A massless particle in a potential that changes its power: local-energy bounds for a nonlocal operator

In the continuum in three dimensions (ħ = c = 1), H = |p| + V(r), where |p| = √(−∇²) and V = 4(1 + r²)^(3/4). Bound the lowest level E for ℓ = 0, ℓ = 1 and ℓ = 3. Gaps are relative to the kinetic energy.

Bounds are rounded outwards (lower ones down, upper ones up). Gaps come from the printed numbers.

Dividing out r^ℓ turns each sector into the radial problem in D = 3 + 2ℓ dimensions. The kernel of |p| is negative off the diagonal, so Barta's inequality survives: E ≥ inf L, with L = V + (|p|ψ)/ψ, for any positive ψ. Take ψ = z^h Q(z), with z = a²/(a² + r²), h = (D + 1)/2 and a polynomial Q. Since z^h is the Poisson kernel, |p| acts on it by a derivative in a, and further derivatives give |p|z^(h+j) = z^h Tⱼ(z)/a, with T₀ = 2hz − 1 and Tⱼ₊₁ = Tⱼ + [Tⱼ/2 − (1 − z)(hTⱼ + zTⱼ′)]/(h + j). For each number of terms, a is chosen anew and linear programs choose Q, which is rounded to integers, and interval arithmetic proves each infimum. The tables show L at a few radii, the Ritz upper bound from the same functions, and the gap between the two bounds.

For ℓ = 0, D = 3, and the recursion starts with T₀ = −1 + 4z, T₁ = −1/4 − 2z + 6z², T₂ = −1/8 − z/2 − 3z² + 8z³ and T₃ = −5/64 − z/4 − 3z²/4 − 4z³ + 10z⁴.
- a = 0.8 and Q = 1 give L = V + (−5 + 20z)/4 ≥ 6.97, tightest at r ≈ 0.66. This ψ has ⟨|p|⟩ = 15/8 and ⟨V⟩ ≈ 5.6738.
- a = 1.2 and Q = 1 + 3097z give L = V + (−15505 − 123800z + 371640z²)/(24Q) ≥ 7.07, tightest at r ≈ 0.43.
- a = 1.5 and Q = 2 − 9z + 12z² give L = V + (−5 + 80z − 360z² + 384z³)/(6Q) ≥ 7.275, tightest at r ≈ 0.55.
- a = 1 and Q = 98 − 1235z + 6362z² − 9381z³ + 6054z⁴ − 1497z⁵ give L ≥ 7.2935, tightest at r ≈ 0.45 and 0.90.
- With four terms the search removed under 15% of the error, so no bound is listed.
terms | L(0.12) | L(0.3) | L(0.6) | L(1.5) | L(3) | lower | upper | gap | lower bound's time
1 | 7.68 | 7.40 | 6.99 | 9.54 | 21.58 | 6.97 | 7.549 | 27% | 9 ms
2 | 7.12 | 7.08 | 7.11 | 9.43 | 20.01 | 7.07 | 7.344 | 13% | 0.1 s
3 | 7.297 | 7.287 | 7.276 | 7.349 | 22.41 | 7.275 | 7.3097 | 1.6% | 0.2 s
6 | 7.2956 | 7.2957 | 7.2950 | 7.3208 | 17.75 | 7.2935 | 7.29620 | 0.13% | 0.4 s
With up to eight terms Ritz reaches 7.29610, which leaves a gap of 0.12% of the kinetic energy, itself about 2.16.

For ℓ = 1, D = 5, and the recursion starts with T₀ = −1 + 6z, T₁ = −1/6 − 2z + 8z², T₂ = −1/16 − 3z/8 − 3z² + 10z³ and T₃ = −1/32 − 3z/20 − 3z²/5 − 4z³ + 12z⁴.
- a = 1 and Q = 1 give L = V + (−1 + 6z) ≥ 8.42, tightest at r ≈ 0.70. This ψ has ⟨|p|⟩ = 5/2 and ⟨V⟩ ≈ 6.5972.
- a = 1.2 and Q = 1 + 3465z give L = V + (−5785 − 69240z + 277200z²)/(12Q) ≥ 8.51, tightest at r ≈ 0.68.
- a = 1.5 and Q = 13 − 66z + 95z² give L = V + (−127 + 2790z − 13008z² + 15200z³)/(24Q) ≥ 8.689, tightest at r ≈ 0.76.
- a = 1.5 and Q = 11 − 53z + 77z² − 14z³ give L = V + (−785 + 17427z − 77592z² + 99120z³ − 20160z⁴)/(180Q) ≥ 8.696, tightest at r ≈ 0.71.
- a = 2 and Q = 1 + 4249z − 31337z² + 90513z³ − 122237z⁴ + 67662z⁵ give L ≥ 8.71892, tightest at r ≈ 0 and 0.93.
terms | L(0.15) | L(0.4) | L(0.8) | L(2) | L(4) | lower | upper | gap | lower bound's time
1 | 8.94 | 8.64 | 8.46 | 13.57 | 32.84 | 8.42 | 9.098 | 22% | 8 ms
2 | 8.82 | 8.65 | 8.54 | 12.95 | 30.70 | 8.51 | 8.746 | 7.7% | 0.1 s
3 | 8.805 | 8.748 | 8.691 | 10.710 | 33.80 | 8.689 | 8.7297 | 1.3% | 0.2 s
4 | 8.757 | 8.723 | 8.698 | 12.121 | 33.85 | 8.696 | 8.7216 | 0.83% | 0.2 s
6 | 8.71902 | 8.71926 | 8.71901 | 8.827 | 33.78 | 8.71892 | 8.72018 | 0.041% | 0.5 s
With up to eight terms Ritz reaches 8.72011, which leaves a gap of 0.039% of the kinetic energy, itself about 3.08.

For ℓ = 3, D = 9, and the recursion starts with T₀ = −1 + 10z, T₁ = −1/10 − 2z + 12z², T₂ = −1/40 − z/4 − 3z² + 14z³ and T₃ = −1/112 − z/14 − 3z²/7 − 4z³ + 16z⁴.
- a = 1.2 and Q = 1 give L = V + (−5 + 50z)/6 ≥ 10.72, tightest at r ≈ 0.83. This ψ has ⟨|p|⟩ = 15/4 and ⟨V⟩ ≈ 7.6956.
- a = 1.2 and Q = 1 + 4043z give L = V + (−1351 − 26920z + 161720z²)/(4Q) ≥ 10.82, tightest at r ≈ 0.99.
- a = 1.5 and Q = 2 − 13z + 23z² give L = V + (−51 + 1610z − 9000z² + 12880z³)/(60Q) ≥ 10.967, tightest at r ≈ 1.0.
- a = 1.5 and Q = 27 − 150z + 262z² − 108z³ give L = V + (−1231 + 35855z − 177780z² + 287000z³ − 120960z⁴)/(105Q) ≥ 11.028, tightest at r ≈ 0.86.
terms | L(0.2) | L(0.5) | L(1) | L(2.5) | L(5) | lower | upper | gap | lower bound's time
1 | 11.39 | 11.00 | 10.81 | 18.40 | 45.68 | 10.72 | 11.446 | 16% | 7 ms
2 | 12.10 | 11.48 | 10.82 | 17.44 | 43.41 | 10.82 | 11.072 | 5.5% | 90 ms
3 | 11.496 | 11.256 | 10.968 | 16.054 | 46.48 | 10.967 | 11.0480 | 1.8% | 0.2 s
4 | 11.037 | 11.043 | 11.033 | 19.063 | 46.45 | 11.028 | 11.0480 | 0.44% | 0.2 s
With up to eight terms Ritz reaches 11.0448, which leaves a gap of 0.37% of the kinetic energy, itself about 4.57.

The step from ℓ = 0 to ℓ = 1 is between 1.4228 and 1.4267.